Slowest relaxation of a stirred mixture of 5 species

N particles react by
A + B ⇌ 2B, k = 1 forward, 3 back
A + C ⇌ B + E, k = 2 forward, 18 back
A + D ⇌ B + E, k = 1 forward, 9 back
A + E ⇌ B + D, k = 1 forward, 1 back
2C ⇌ C + D, k = 1 forward, 1 back
2C ⇌ C + E, k = 1 forward, 3 back
2D ⇌ D + E, k = 2 forward, 6 back
at rates k·nn′/N, or k·n(n − 1)/N for like reactants. Bound the master equation's least nonzero decay rate Δ, over all compositions, as N → ∞.

All bounds are rounded outwards (lower ones down, upper ones up). The percentage width comes from the printed bounds.

Write dp/dt = −Hp/N. Detailed balance holds at A:B:C:D:E = 3:1:3:3:1, so H is similar to a sum of positive terms hᵢⱼ, one for each pair of particles. It conserves n(C) + n(D) + n(E). Two particles: H = [[1,−6], [−1,6]] on AB,BB; H = [[2,0,−18], [0,1,−9], [−2,−1,27]] on AC,AD,BE; H = [[1,−1], [−1,1]] on AE,BD; H = [[4,−1,−3], [−2,1,0], [−2,0,3]] on CC,CD,CE; H = [[4,−6], [−4,6]] on DD,DE; and H = 0 on any other pair. So a pair term has norm at most 28.675.

Upper bounds. The fractions obey a′ = −ab − 2ac − ad − ae + 3b² + bd + 27be, b′ = ab + 2ac + ad + ae − 3b² − bd − 27be, c′ = −2ac + 18be − 2c² + cd + 3ce, d′ = −ad + ae − bd + 9be + c² − cd − 2d² + 6de, e′ = 2ac + ad − ae + bd − 27be + c² − 3ce + 2d² − 6de. Near an equilibrium, linear observables are eigenfunctions up to an error of order 1/√N, so each nonzero eigenvalue x of the linearized dynamics is at least Δ. Among the species present, its matrix is minus the Jacobian. For absent species it is instead minus the rate matrix of one such particle in that background, which counts as lost when a reaction leaves two of them. A search for equilibria with low x gave these examples. By composition A:B:C:D:E,
1:0:0:0:0 has [[0,0,0,0,0], [0,1,0,0,0], [0,0,2,0,0], [0,0,0,1,0], [0,0,0,0,1]], x(x − 1)³(x − 2) = 0, so Δ ≤ 1.
0:0:0:0:1 has [[1,0,0,0,0], [0,27,0,0,0], [0,0,3,0,0], [0,0,0,6,0], [0,0,0,0,0]], x(x − 1)(x − 3)(x − 6)(x − 27) = 0, so Δ ≤ 1.
3:1:0:0:0 has [[1,−3,0,0,0], [−1,3,0,0,0], [0,0,6,0,−18], [0,0,0,4,−12], [0,0,−6,−4,30]]/4, x²(x − 1)(2x² − 20x + 21) = 0, so Δ ≤ 1.
0:0:0:3:1 has [[2,−6,0,0,0], [−2,15,0,0,0], [0,0,3,0,0], [0,0,0,3,−9], [0,0,0,−3,9]]/2, x(2x − 3)(x − 6)(2x² − 17x + 9) = 0, so Δ ≤ (17 − √217)/4 ≤ 0.5673.
18:6:3:3:1 has [[16,−48,36,12,−144], [−16,48,−36,−12,144], [6,−18,42,−3,−117], [2,−6,−3,33,−90], [−8,24,−39,−30,207]]/31, x²(29791x³ − 332506x² + 685689x − 376992) = 0, so Δ ≤ 0.9510.
3:1:3:3:1 has [[11,−33,6,2,−24], [−11,33,−6,−2,24], [6,−18,12,−3,−27], [2,−6,−3,13,−30], [−8,24,−9,−10,57]]/11, x²(1331x³ − 15246x² + 40799x − 28812) = 0, so Δ ≤ 1.153.

Lower bounds. H² sums products of pair terms that coincide (≥ 0), share one particle (T) or are disjoint (R ≥ 0). If T + tR ≥ κH for n particles and some fixed t, averaging over the n-subsets of N particles gives T + tR(n − 3)/(N − 3) ≥ κH(N − 2)/(n − 2). For large N the left side is at most H², so Δ ≥ κ/(n − 2). For n = 3, κ is the least generalized eigenvalue away from the zero mode. On the classes of connected states on which H acts:
AAB,ABB,BBB: H = [[2,−6,0], [−2,8,−18], [0,−2,18]], T = [[2,−18,108], [−6,56,−342], [4,−38,234]], κ² − 14κ + 1 = 0, κ = 7 − 4√3
AAC,AAD,AAE,ABC,ABD,ABE,BBC,BBD,BBE: H = [[4,0,0,0,0,−18,0,0,0], [0,2,0,0,0,−9,0,0,0], [0,0,2,0,−1,0,0,0,0], [0,0,0,3,0,0,−6,0,−36], [0,0,−2,0,3,0,0,−6,−18], [−4,−2,0,0,0,29,0,−2,−6], [0,0,0,−1,0,0,6,0,0], [0,0,0,0,−1,−1,0,8,0], [0,0,0,−2,−1,−1,0,0,60]], T = [[8,0,0,0,0,−72,0,36,108], [0,2,0,0,0,−27,0,18,54], [0,0,2,0,−3,0,0,6,18], [0,0,0,40,18,36,−12,0,−1224], [0,0,−6,18,16,24,0,−24,−630], [−16,−6,0,12,8,156,0,−70,−492], [0,0,0,−2,0,0,0,0,36], [4,2,2,0,−4,−35,0,26,24], [4,2,2,−68,−35,−82,12,8,2106]], 4κ⁸ − 150κ⁷ − 69κ⁶ + 11562κ⁵ − 32583κ⁴ + 774κ³ + 50874κ² − 29082κ + 2450 = 0, κ = −9.167
the 12 states connected to ACC: κ = −8.357
CCC,CCD,CCE,CDD,CDE,CEE: H = [[12,−2,−6,0,0,0], [−6,6,0,−2,−3,0], [−6,0,10,0,−1,−6], [0,−2,0,6,−6,0], [0,−2,−2,−4,10,0], [0,0,−2,0,0,6]], T = [[120,−26,−90,4,12,36], [−78,28,30,−2,−15,0], [−90,10,96,4,−15,−54], [12,−2,12,18,−36,0], [24,−10,−30,−24,54,0], [12,0,−18,0,0,18]], 14κ⁵ − 317κ⁴ + 2212κ³ − 5286κ² + 1626κ + 2295 = 0, κ = −0.4841
DDD,DDE,DEE: H = [[12,−12,0], [−12,16,−12], [0,−4,12]], T = [[168,−216,144], [−216,288,−216], [48,−72,72]], (κ − 2)(κ − 18) = 0, κ = 2
That proves nothing.
For n = 4, t = 1, κ is the least generalized eigenvalue away from the zero mode. On the classes of connected states on which H acts:
AAAB,AABB,ABBB,BBBB: H = [[3,−6,0,0], [−3,10,−18,0], [0,−4,21,−36], [0,0,−3,36]], T + R = [[6,−36,108,0], [−18,120,−432,648], [12,−96,474,−1800], [0,12,−150,1152]], (κ − 14)(κ² − 35κ + 6) = 0, κ = (35 − √1201)/2
the 12 states connected to AAAC: κ = −9.724
the 18 states connected to AACC: κ = −6.624
the 20 states connected to ACCC: κ = −6.913
the 10 states connected to CCCC: κ = −0.3048
DDDD,DDDE,DDEE,DEEE: H = [[24,−18,0,0], [−24,30,−24,0], [0,−12,28,−18], [0,0,−4,18]], T + R = [[768,−792,432,0], [−1056,1320,−1152,432], [288,−576,864,−648], [0,48,−144,216]], (κ − 20)(κ² − 50κ + 216) = 0, κ = 25 − √409
That proves nothing.

Lower bounds on Δ as n grows. Knabe's version uses only the n-particle gap ε and the pair term's norm, and the other columns are κ/(n − 2):
n | largest matrix | gap ε of H ≥ | Knabe (ε − 28.675)/(n − 2) | t = 0 | t = 1 | t = 100 | seconds
3 | 12 | 0.3363 | none | fails (≈ −9.2) | fails (≈ −9.2) | fails (≈ −9.2) | 0.03
4 | 20 | 0.76 | none | fails (≈ −5.3) | fails (≈ −4.9) | fails (≈ −2.4) | 0.03
5 | 30 | 1.235 | none | fails (≈ −3.8) | fails (≈ −3.3) | fails (≈ −0.78) | 0.04
7 | 63 | 2.285 | none | fails (≈ −2.4) | fails (≈ −1.9) | 0.0164 | 0.09
10 | 144 | 4.02 | none | fails (≈ −1.6) | fails (≈ −1.1) | 0.505 | 0.3
15 | 396 | 7.23 | none | fails (≈ −0.91) | fails (≈ −0.43) | 0.5625 | 5

So 0.5625 ≤ Δ ≤ 0.5673, a width of 0.85% of the upper bound. A worst state (uncertified) at n = 15, t = 100 has mean composition 6:1:≈0:70:23%, against 0:0:0:75:25% for the best equilibrium above.